Four spins coupled to two boson modes

X and Z are Pauli matrices, a string is a product of them, and a₁ and a₂ annihilate bosons. Enclose the lowest eigenvalue E₀ of
  (a) H = −2Z₃Z₄ − 3X₁ − 3X₂ − 2X₃ − 2X₄ + 2a₁†a₁ + (a₁ + a₁†)(2Z₁ + 2Z₂ + Z₃ + Z₄) + a₂†a₂ + (a₂ + a₂†)(−Z₁ + Z₃ − Z₄)
  (b) H = −Z₃Z₄ − 2X₁ − 2X₂ − 4X₃ − X₄ + 4a₁†a₁ + (a₁ + a₁†)(Z₁ + Z₂ + Z₃ + Z₄) + a₂†a₂ + (a₂ + a₂†)(2Z₁ − Z₃ + Z₄)
  (c) H = −Z₃Z₄ − 2X₁ − X₂ − 2X₃ − 3X₄ + 2a₁†a₁ + (a₁ + a₁†)(2Z₁ + Z₂ + Z₃ + 2Z₄) + a₂†a₂ + (a₂ + a₂†)(−Z₁ + Z₃ − Z₄)

Bounds are rounded outwards (lower ones down, upper ones up). Percentages come from the rounded numbers as printed.

(a) A mode of frequency ω that couples to a spin operator Q has ωa†a + (a + a†)Q = ω(a + Q/ω)†(a + Q/ω) − Q²/ω. The first term is nonnegative, and is dropped. Here Q²/ω is
  (2Z₁ + 2Z₂ + Z₃ + Z₄)²/2 = 5 + 4Z₁Z₂ + 2Z₁Z₃ + 2Z₁Z₄ + 2Z₂Z₃ + 2Z₂Z₄ + Z₃Z₄, for a₁
  (−Z₁ + Z₃ − Z₄)²/1 = 3 − 2Z₁Z₃ + 2Z₁Z₄ − 2Z₃Z₄, for a₂
so H ≥ −8 + K, with K = −Z₃Z₄ − 3X₁ − 3X₂ − 2X₃ − 2X₄ − 4Z₁Z₂ − 4Z₁Z₄ − 2Z₂Z₃ − 2Z₂Z₄. On any set of mutually anticommuting strings P, Σ⟨P⟩² ≤ 1, because the operator Σ⟨P⟩P has the mean Σ⟨P⟩² and squares to that same number. These inequalities can be added with weights. The weighted sets
  5 × {X₁, Z₁Z₂}
  3 × {X₂, Z₁Z₂}
  1 × {X₂, Z₂Z₃}
  3 × {X₃, Z₂Z₃}
  3 × {X₁, Z₁Z₄}
  5 × {X₄, Z₁Z₄}
  4 × {X₂, Z₂Z₄}
  2 × {Z₃Z₄, X₃}
add up to 2⟨Z₃Z₄⟩² + 8⟨X₁⟩² + 8⟨X₂⟩² + 5⟨X₃⟩² + 5⟨X₄⟩² + 8⟨Z₁Z₂⟩² + 8⟨Z₁Z₄⟩² + 4⟨Z₂Z₃⟩² + 4⟨Z₂Z₄⟩² ≤ 26. By Cauchy–Schwarz, with each squared coupling divided by its coefficient in that sum,
  ⟨K⟩² ≤ 26·(1/2 + 9/8 + 9/8 + 4/5 + 4/5 + 16/8 + 16/8 + 4/4 + 4/4) = 2691/10,
so E₀ ≥ −24.4043.

For an upper bound, give the spins (⟨Z⟩, ⟨X⟩) = (0.96, 0.28), (0.96, 0.28), (0.96, 0.28), (0.96, 0.28), so that ⟨Q⟩ is 5.76 for a₁ and −0.96 for a₂. A coherent state with a = −⟨Q⟩/ω adds −⟨Q⟩²/ω, and ⟨H⟩ = −2·0.96·0.96 − 3·0.28 − 3·0.28 − 2·0.28 − 2·0.28 − 0.5·33.1776 − 0.9216 = −22.1536.

Hence −24.4043 ≤ E₀ ≤ −22.1536, a gap of 10% of the trial energy's depth below the mean over all spin states with no bosons (at 0).

(b) Here Q²/ω is
  (Z₁ + Z₂ + Z₃ + Z₄)²/4 = 1 + (1/2)Z₁Z₂ + (1/2)Z₁Z₃ + (1/2)Z₁Z₄ + (1/2)Z₂Z₃ + (1/2)Z₂Z₄ + (1/2)Z₃Z₄, for a₁
  (2Z₁ − Z₃ + Z₄)²/1 = 6 − 4Z₁Z₃ + 4Z₁Z₄ − 2Z₃Z₄, for a₂
so H ≥ −7 + K, with K = (1/2)Z₃Z₄ − 2X₁ − 2X₂ − 4X₃ − X₄ − (1/2)Z₁Z₂ + (7/2)Z₁Z₃ − (9/2)Z₁Z₄ − (1/2)Z₂Z₃ − (1/2)Z₂Z₄. The weighted sets
  1 × {X₂, Z₁Z₂}
  6 × {X₃, Z₁Z₃}
  1 × {X₂, Z₂Z₃}
  5 × {X₁, Z₁Z₄}
  2 × {X₄, Z₁Z₄}
  1 × {X₂, Z₂Z₄}
  1 × {Z₃Z₄, X₃}
add up to ⟨Z₃Z₄⟩² + 5⟨X₁⟩² + 3⟨X₂⟩² + 7⟨X₃⟩² + 2⟨X₄⟩² + ⟨Z₁Z₂⟩² + 6⟨Z₁Z₃⟩² + 7⟨Z₁Z₄⟩² + ⟨Z₂Z₃⟩² + ⟨Z₂Z₄⟩² ≤ 17. By Cauchy–Schwarz,
  ⟨K⟩² ≤ 17·((1/4)/1 + 4/5 + 4/3 + 16/7 + 1/2 + (1/4)/1 + (49/4)/6 + (81/4)/7 + (1/4)/1 + (1/4)/1) = 51663/280,
so E₀ ≥ −20.5835.

For an upper bound, give the spins (⟨Z⟩, ⟨X⟩) = (−1, 0), (−0.28, 0.96), (0.8, 0.6), (−1, 0), so that ⟨Q⟩ is −1.48 for a₁ and −3.8 for a₂. Then ⟨H⟩ = −0.8·(−1) − 2·0.96 − 4·0.6 − 0.25·2.1904 − 14.44 = −18.5076.

Hence −20.5835 ≤ E₀ ≤ −18.5076, a gap of 11% of the trial energy's depth below the mean over all spin states with no bosons (at 0).

(c) Here Q²/ω is
  (2Z₁ + Z₂ + Z₃ + 2Z₄)²/2 = 5 + 2Z₁Z₂ + 2Z₁Z₃ + 4Z₁Z₄ + Z₂Z₃ + 2Z₂Z₄ + 2Z₃Z₄, for a₁
  (−Z₁ + Z₃ − Z₄)²/1 = 3 − 2Z₁Z₃ + 2Z₁Z₄ − 2Z₃Z₄, for a₂
so H ≥ −8 + K, with K = −Z₃Z₄ − 2X₁ − X₂ − 2X₃ − 3X₄ − 2Z₁Z₂ − 6Z₁Z₄ − Z₂Z₃ − 2Z₂Z₄. The weighted sets
  3 × {X₁, Z₁Z₂}
  2 × {X₃, Z₂Z₃}
  2 × {X₁, Z₁Z₄}
  7 × {X₄, Z₁Z₄}
  3 × {X₂, Z₂Z₄}
  2 × {Z₃Z₄, X₃}
add up to 2⟨Z₃Z₄⟩² + 5⟨X₁⟩² + 3⟨X₂⟩² + 4⟨X₃⟩² + 7⟨X₄⟩² + 3⟨Z₁Z₂⟩² + 9⟨Z₁Z₄⟩² + 2⟨Z₂Z₃⟩² + 3⟨Z₂Z₄⟩² ≤ 19. By Cauchy–Schwarz,
  ⟨K⟩² ≤ 19·(1/2 + 4/5 + 1/3 + 4/4 + 9/7 + 4/3 + 36/9 + 1/2 + 4/3) = 7372/35,
so E₀ ≥ −22.5131.

For an upper bound, give the spins (⟨Z⟩, ⟨X⟩) = (0.96, 0.28), (0.96, 0.28), (0.96, 0.28), (0.96, 0.28), so that ⟨Q⟩ is 5.76 for a₁ and −0.96 for a₂. Then ⟨H⟩ = −0.96·0.96 − 2·0.28 − 0.28 − 2·0.28 − 3·0.28 − 0.5·33.1776 − 0.9216 = −20.672.

Hence −22.5131 ≤ E₀ ≤ −20.672, a gap of 8.9% of the trial energy's depth below the mean over all spin states with no bosons (at 0).